Gap at charge neutrality of a Dirac cone in a hexagonal superlattice with plane group p3

In the infinite plane, H = σ·p + U + mσz with p = −i∇ and

U = 0.1 C₂ + 0.05 C₃
m = 0.1 − 0.1 C₁ − 0.1 C₄
C₁ = cos x + cos y + cos(x − y)
C₂ = sin x − sin y − sin(x − y)
C₃ = cos(2x − y) + cos(x − 2y) + cos(x + y)
C₄ = sin(2x − y) − sin(x − 2y) − sin(x + y)

The coordinates are the phases of the reciprocal basis vectors b₁ and b₂, the second anticlockwise of the first, and energies are in units of ħ|b₁| times the cone's velocity. Reciprocal vectors G = (h, j) have integer entries, and |G|² = h² + hj + j². Number the bands in order as …, −1, 1, …, continuing from the bare cones. Bound Δ = min E₁(k) − max E₋₁(k).

Bounds, including those on ‖W‖ and |k| below, are rounded outwards (lower ones down, upper ones up). Percentages and bounds on Δ come from the printed numbers.

Subdivision bounds the two entries of W = U + mσz: −0.28 ≤ 0.1 − 0.1 C₁ + 0.1 C₂ + 0.05 C₃ − 0.1 C₄ ≤ 0.66 and −0.49 ≤ −0.1 + 0.1 C₁ + 0.1 C₂ + 0.05 C₃ + 0.1 C₄ ≤ 0.36. So ‖W‖ ≤ 0.66.

H has no lowest level, so a truncated matrix A gives no bound by itself. In the window |E| < 0.63, and for |k| ≤ 0.578, an omitted wave keeps a margin d = |G| − 0.578 − 0.66 − 0.63. If every d is positive, the omitted block of H − E has an inverse between ±1/d, even while W is being switched on. So by the Schur complement, with N states kept, bands −1 and 1 lie between levels N/2 and N/2 + 1 of A − R and the same levels of A + R, where R = Σ W|p⟩⟨p|W/d over the omitted states. A bound counts only if it falls inside the window. Where a coarse search puts the edges:

states | least d | E₋₁ at Γ, in A | certified | E₁ at Γ, in A | certified
14 | (√3 − 0.578) − 1.29 ≈ −0.14 | −0.0964 | no bound | 0.0951 | no bound
38 | (√7 − 0.578) − 1.29 ≈ 0.78 | −0.09503 | [−0.09540, −0.09467] | 0.09398 | [0.09361, 0.09434]
86 | (√13 − 0.578) − 1.29 ≈ 1.74 | −0.09504 | [−0.09505, −0.09504] | 0.09401 | [0.09401, 0.09402]

In A, E₋₁ is too low with 14 states and too high with 38 states, and E₁ is too low with 38 states and too high with 14 states. The lattice's symmetries, with the spin turned to match, leave 1/3 of the zone, a polygon with corners Γ = (0, 0), M′ = (1/2, −1/2), M = (0, 1/2), K′ = (2/3, −1/3) and K = (1/3, 1/3).

k | bare cones | E₋₁ | E₁
Γ | 0, 0 | [−0.096, −0.095] | [0.094, 0.095]
M′ | −0.50, 0.50 | [−0.450, −0.449] | [0.445, 0.446]
K | −0.58, 0.58 | [−0.540, −0.539] | [0.530, 0.531]
K′ | −0.58, 0.58 | [−0.474, −0.473] | [0.468, 0.469]

A is affine in k. On a triangle, the top Ritz value of A + R in the centre's states up to band −1 is convex, and so greatest at a corner. Six triangles give E₋₁ ≤ −0.032:

corners | top Ritz value there
Γ, M, (1/6, 1/6) | −0.032, −0.438, −0.281
Γ, (1/3, −1/6), K | −0.032, −0.225, −0.495
Γ, M′, (1/3, −1/6) | −0.033, −0.437, −0.275
(1/6, 1/6), M, K | −0.288, −0.428, −0.527
(1/3, −1/6), M′, K′ | −0.282, −0.425, −0.457
(1/3, −1/6), K′, K | −0.264, −0.427, −0.443

For E₁, add to A − R a large multiple of the projector on the centre's states up to band −1. By its rank, the least eigenvalue is still at most the level that bounds E₁. That is concave, and so least at a corner. Six triangles give E₁ ≥ 0.031:

corners | least eigenvalue there
Γ, M, (1/6, 1/6) | 0.031, 0.434, 0.280
Γ, (1/3, −1/6), K | 0.031, 0.223, 0.487
Γ, M′, (1/3, −1/6) | 0.032, 0.432, 0.273
(1/6, 1/6), M, K | 0.287, 0.424, 0.518
(1/3, −1/6), M′, K′ | 0.280, 0.421, 0.452
(1/3, −1/6), K′, K | 0.263, 0.422, 0.435

Conversely, E₋₁ ≥ −0.0950457 at Γ and E₁ ≤ 0.0940134 there too, so Δ ≤ 0.1890591. The slack is the distance to that, as a share of its size. Now bisect the worst cell repeatedly, each half keeping its parent's bound if that is better.

triangles | max E₋₁ ≤ | min E₁ ≥ | Δ ≥ | slack | time
6 + 6 | −0.032 | 0.031 | 0.063 | 67% | 0.2 s
24 + 24 | −0.0903 | 0.0893 | 0.1796 | 5.0% | 0.7 s
100 + 100 | −0.0950437 | 0.0940119 | 0.1890556 | 0.0019% | 3.2 s

So 0.1890556 ≤ Δ ≤ 0.1890591. Discarding the cells whose bounds rule them out puts the maximum within 0.0023 of Γ and the minimum within 0.0023 of Γ, up to symmetry.